Contact forces on a line: energy bounds for AAB, AAC and AABC with masses 3 : 6 : 4

Particles on a continuous line, at zero total momentum, have H = Σpᵢ²/2mᵢ − Σgᵢⱼ δ(xᵢ − xⱼ), with ħ = 1, masses m_A = 3, m_B = 6 and m_C = 4, and couplings g_AA = 0, g_AB = 3, g_AC = 2 and g_BC = 0. Like particles are bosons. Bound the bottom E of the spectrum of AAB, AAC and AABC, and test its stability.

Bounds given as decimals are rounded outwards (lower ones down, upper ones up), and decimal values of ε down. Percentages come from the printed numbers.

Pairs. If the kinetic energy is shared out as Σaᵢⱼpᵢⱼ², with pᵢⱼ conjugate to xᵢ − xⱼ, each attractive pair contributes at least −g²/4a. With μ the reduced mass, the naive a = 1/[2μ(N − 1)], for N particles, drops the pairs' overall motion, and Hall and Post's a = (mᵢ + mⱼ)/(2μΣm) does not. Their optimized version also mixes spectators' momenta into each pᵢⱼ (particles are numbered alphabetically). Percentages are gaps to the best upper bound, relative to its size.
For AAB, the attractive pairs AB get a = 1/8 and E ≥ 2 × (−18) = −36 (97%), or a = 3/16 and E ≥ 2 × (−12) = −24 (31%). With p₁₃ = (p₁ − p₃)/2 − (21/64)p₂, the shares can be a = 0.24272, rounded down, and E ≥ −18.54 (1.5%).
For AAC, the attractive pairs AC get a = 7/48 and E ≥ 2 × (−48/7) = −96/7 (95%), or a = 49/240 and E ≥ 2 × (−240/49) = −480/49 (39%). With p₁₃ = (p₁ − p₃)/2 − (39/142)p₂, the shares can be a = 0.2775, rounded down, and E ≥ −7.208 (2.4%).
For AABC, the attractive pairs AB and AC get a = (1/12, 7/72) and E ≥ 2 × (−27) + 2 × (−72/7) = −522/7 (150%), or a = (9/64, 49/384) and E ≥ 2 × (−16) + 2 × (−384/49) = −2336/49 (60%). With p₁₃ = (p₁ − p₃)/2 − (5/19)p₂ − (10/133)p₄ and p₁₄ = (p₁ − p₄)/2 − (1/201)p₂ + (8/67)p₃, the shares can be a = (0.21047, 0.17220), rounded down, and E ≥ −33.00 (11%).

Orderings. Cut space into the orderings of the particles, and split each contact's g into shares y and y′ for the two orderings that meet there. In one ordering, give the particles numbers u that step up by y from left to right. Completing the squares |∂ᵢΨ + 2mᵢuᵢΨ|², with Σmu shifted to 0, absorbs those shares and leaves the energy ε = −2[Σmu² − (Σmu)²/Σm], so E ≥ min ε. One choice is y = g/2. Another is Barta's, 2mᵢuᵢ = −∂ᵢ ln ψ for ψ = exp(−Σκᵢⱼ|xᵢ − xⱼ|) with κ = μg, and then ε is ψ's local energy. Mirror images are counted together.
For AAB, κ = 0 (AA) and 6 (AB).
ordering | ε for y = g/2 | 2mu from ψ | its ε
AAB | −27/2 | −6, −6, 12 | −24
ABA | −27 | −6, 0, 6 | −12
Halving is limited by ABA, where u = (0, 3/2, 3) and E ≥ −2[81/2 − 18²/12] = −27 (48%). Barta's choice is limited by AAB, and gives E ≥ −24 (31%).
For AAC, κ = 0 (AA) and 24/7 (AC).
ordering | ε for y = g/2 | 2mu from ψ | its ε
AAC | −24/5 | −24/7, −24/7, 48/7 | −480/49
ACA | −12 | −24/7, 0, 24/7 | −192/49
Halving is limited by ACA, where u = (0, 1, 2) and E ≥ −2[16 − 10²/10] = −12 (70%). Barta's choice is limited by AAC, and gives E ≥ −480/49 (39%).
For AABC, κ = 0 (AA), 6 (AB), 24/7 (AC) and 0 (BC).
ordering | ε for y = g/2 | 2mu from ψ | its ε
AABC | −135/8 | −66/7, −66/7, 12, 48/7 | −2328/49
AACB | −15/2 | −66/7, −66/7, 48/7, 12 | −2328/49
ABAC | −129/2 | −66/7, 0, 18/7, 48/7 | −1068/49
ABCA | −615/32 | −66/7, 0, 0, 66/7 | −1452/49
ACAB | −471/8 | −66/7, 0, −18/7, 12 | −1368/49
BAAC | −255/8 | −12, 18/7, 18/7, 48/7 | −984/49
Halving is limited by ABAC, where u = (0, 3/2, 3, 4) and E ≥ −2[209/2 − 34²/16] = −129/2 (116%). Barta's choice is limited by AABC, and gives E ≥ −2328/49 (59%).

Best shares. Maximizing min ε, with y + y′ ≥ g at each contact, is a convex problem, whose solution is rounded here. The last column compares its multipliers with the orderings' probabilities in the best one-term trial state, each rounded so that they add up to 1. For AAB:
ordering | y | ε | probability
AAB | 0, 1.76 | −18.59 | 0.586 / 0.542
ABA | 1.24, 1.24 | −18.46 | 0.414 / 0.458
So E ≥ −18.59, and with six decimals in y, E ≥ −18.53 (1.4%, 0.05 s).
For AAC:
ordering | y | ε | probability
AAC | 0, 1.23 | −7.262 | 0.613 / 0.549
ACA | 0.77, 0.77 | −7.115 | 0.387 / 0.451
So E ≥ −7.262, and with six decimals in y, E ≥ −7.205 (2.4%, 0.01 s).
For AABC:
ordering | y | ε | probability
AABC | 0, 2.04, −0.06 | −30.50 | 0.184 / 0.154
AACB | 0, 1.97, 0.06 | −30.20 | 0.113 / 0.093
ABAC | 1.38, 0.96, 0.44 | −30.29 | 0.211 / 0.239
ABCA | 1.62, 0, 1.56 | −30.35 | 0.201 / 0.200
ACAB | 1.25, 0.03, 1.38 | −30.36 | 0.146 / 0.143
BAAC | 1.62, 0, 0.75 | −30.35 | 0.145 / 0.171
So E ≥ −30.50, and with six decimals in y, E ≥ −30.35 (1.6%, 0.03 s).

Upper bounds. The state exp(−Σ c × gap between neighbours) is continuous if each rate c depends only on the two groups that the gap separates, and an ordering then has weight Π1/c, as does its mirror image.
For AAB, ψ has c = 6 (A|AB) and 12 (B|AA), and the weighted mean of its ε gives E ≤ −18. Rates (6.5, 11) give −18.19, and a sum of six such terms gives −18.27 (0.2 s).
For AAC, ψ has c = 24/7 (A|AC) and 48/7 (C|AA), and the weighted mean of its ε gives E ≤ −48/7. Rates (3.9, 6.4) give −6.999, and a sum of six such terms gives −7.039 (0.3 s).
For AABC, ψ has c = 66/7 (A|ABC), 12 (B|AAC), 48/7 (C|AAB), 132/7 (AA|BC) and 66/7 (AB|AC), and the weighted mean of its ε gives E ≤ −29.04. Rates (9.3, 13, 7.8, 17, 11) give −29.61, and a sum of six such terms gives −29.86 (3.3 s).

Result. The same method bounds the fragments, whose energies are the break-up thresholds. For AAB, −18.53 ≤ E ≤ −18.27. The thresholds obey E(AB) ≥ −9 and E(AA) ≥ 0, so AAB is stable by at least 9.2. For AAC, −7.205 ≤ E ≤ −7.039. The thresholds obey E(AC) ≥ −24/7 and E(AA) ≥ 0, so AAC is stable by at least 3.6. For AABC, −30.35 ≤ E ≤ −29.86. The thresholds obey E(AAB) ≥ −18.53, E(ABC) ≥ −13.66, E(AC) + E(AB) ≥ −12.43 and E(AAC) ≥ −7.21, and the rest are no lower than the last, so AABC is stable by at least 11.